Bosons with attraction between neighbours on the honeycomb lattice with second neighbours at filling 1

Each site of the infinite honeycomb lattice with second neighbours (short bonds to first and long bonds to second neighbours) holds any number of bosons, n = b†b. A site has 3 short bonds and 6 long bonds.
H = −Σ_short K_ij − ¼ Σ_long K_ij − ¼ Σ_short n_i n_j − (1/16) Σ_long n_i n_j + Σ u_i, with K_ij = b_i†b_j + h.c. and u = (5/2)n(n − 1).
Bound e, the lowest energy per site at mean density ⟨n⟩ = 1.

Bounds and percentage ranges are rounded outwards (lower ends down, upper ends up). Gaps and other percentages come from the printed numbers.

Anderson's bound writes H as a sum of overlapping cluster Hamiltonians h, each at least its lowest level. A chemical potential handles the density: replacing u by v = u + 1.3n shifts e by 1.3. Each h conserves N = Σ n, so small N can be diagonalized (levels at or near the minimum are rounded down, to certified floors). For the tail of large N, h is bounded by a sum of one-site floors, since ±K_ij ≤ n_i + n_j, and 2n_i n_j ≤ n_i² + n_j².
A short bond has h = −K₁₂ − ¼n₁n₂ + (2/9)(v₁ + v₂). On |1, 1⟩, |2, 0⟩ (symmetrized) it is [59/180, −2; −2, 76/45]. For N = 0…4 the lowest levels are 0, −0.711, −1.1043, −1.089, −0.67. For whole n the floor is (31/72)n² − (19/15)n ≥ n − 2.925 on each end, so h ≥ N − 5.85, which is at least −0.85 from N = 5 on.
A long bond has 1/4 times the h of a short bond.
So e ≥ −1.3 + 3/2 × (−1.1043) + 3 × (−0.2761) ≥ −3.785.

For the star of bonds around a site, let h be 0.47u + 0.97n at the centre, plus the mean of 0.31u + 0.76n − 1.5K − 0.375n n_centre over its 3 short neighbours, plus the mean of 0.22u + 0.23n − 0.75K − 0.1875n n_centre over its 6 long neighbours. For N = 0…12 the lowest levels are 0, −0.397, −0.678, −0.885, −1.043, −1.165, −1.259, −1.329, −1.375, −1.3972, −1.3963, −1.372, −1.322, and none is below −1.250 from there to N = 24. For whole n the floor is 0.89375n² − 2.455n ≥ 0.2n − 1.76125 on the centre, (47/240)n² − 0.505n ≥ 0.2n − 47/75 on each of 3 tips and (73/960)n² − (107/600)n ≥ 0.2n − 0.4525 on each of 6 tips, so h ≥ 0.2N − 6.35625, which is at least −1.3563 from N = 25 on. The stars add up to H with u replaced by u + 1.96n, so e ≥ −1.96 − 1.3972 ≥ −3.358.

Trial states bound e from above. The best Gutzwiller product of one-site states that was found has probabilities P(0), P(1), … ≈ 0.254, 0.520, 0.200, 0.025, 0.001, <0.001, … with |⟨b⟩| = 0.95. From its unrounded amplitudes, on-site energy 1.4165, neighbours' interaction −0.5625 and hopping −4.0928 give e ≤ −3.238. Products of clusters of 2 sites, holding 1/3 of the short bonds, give −3.245. Those of 3 sites, holding 4/9 of the short bonds and 1/9 of the long bonds, give −3.248. Those of 4 sites, holding 1/2 of the short bonds and 1/4 of the long bonds, give −3.251.

In the table, a cluster's bonds first have equal weights within a class, each with its share of its ends. Then each u, n, K_ij and n_i n_j gets its own weight. The chemical potential is optimized for every entry. Sectors up to the listed N are certified one by one, on symmetric states, which hold the lowest level by Perron–Frobenius. A 4-clique is four mutually bonded sites. An asterisk means that the tail's floor is reached, so a higher N could do better. Gaps from the reweighted bounds to −3.251 are relative to T = 4.09, the size of the hopping energy in the cluster product.
clusters | sites | N ≤ | states in the largest sector | e ≥ (equal) | e ≥ (reweighted) | gap | seconds
bonds | 2, 2 | 24 | 13 | −3.785 | −3.785 | 13% | 0.2
triangles | 3, 3, 3 | 8 | 25 | −3.588 | −3.585 | 8.2% | 0.2
4-cliques | 4 | 10 | 67 | −3.493 | −3.493 | 5.9% | 0.1
stars | 10 | 24 | 83762 | −3.443* | −3.356* | 2.6% | 89

For the stars, leaving the weights of n or of u unoptimized gives −3.361 or −3.379. With all weights free, also making equivalent sites agree on every P(n) up to n = 4 gives −3.351. Thus −3.351 ≤ e ≤ −3.251, and the Gutzwiller bound is too high by 0.31% to 2.8% of T.

With the hopping scaled by s, using reweighted 4-cliques:
s | e ≥ | Gutzwiller e ≤ | its largest |⟨b⟩|
1/4 | −0.791 | −0.615 | 0.59
1/2 | −1.519 | −1.312 | 0.87
3/4 | −2.469 | −2.237 | 0.93
5/4 | −4.550 | −4.276 | 0.97
3/2 | −5.626 | −5.336 | 0.97
2 | −7.810 | −7.494 | 0.98
As e is concave in s, the true hopping energy at s = 1 is at least (−7.81 + 3.251)/1 = −4.559 and at most (−3.251 + 1.519)/0.5 = −3.464.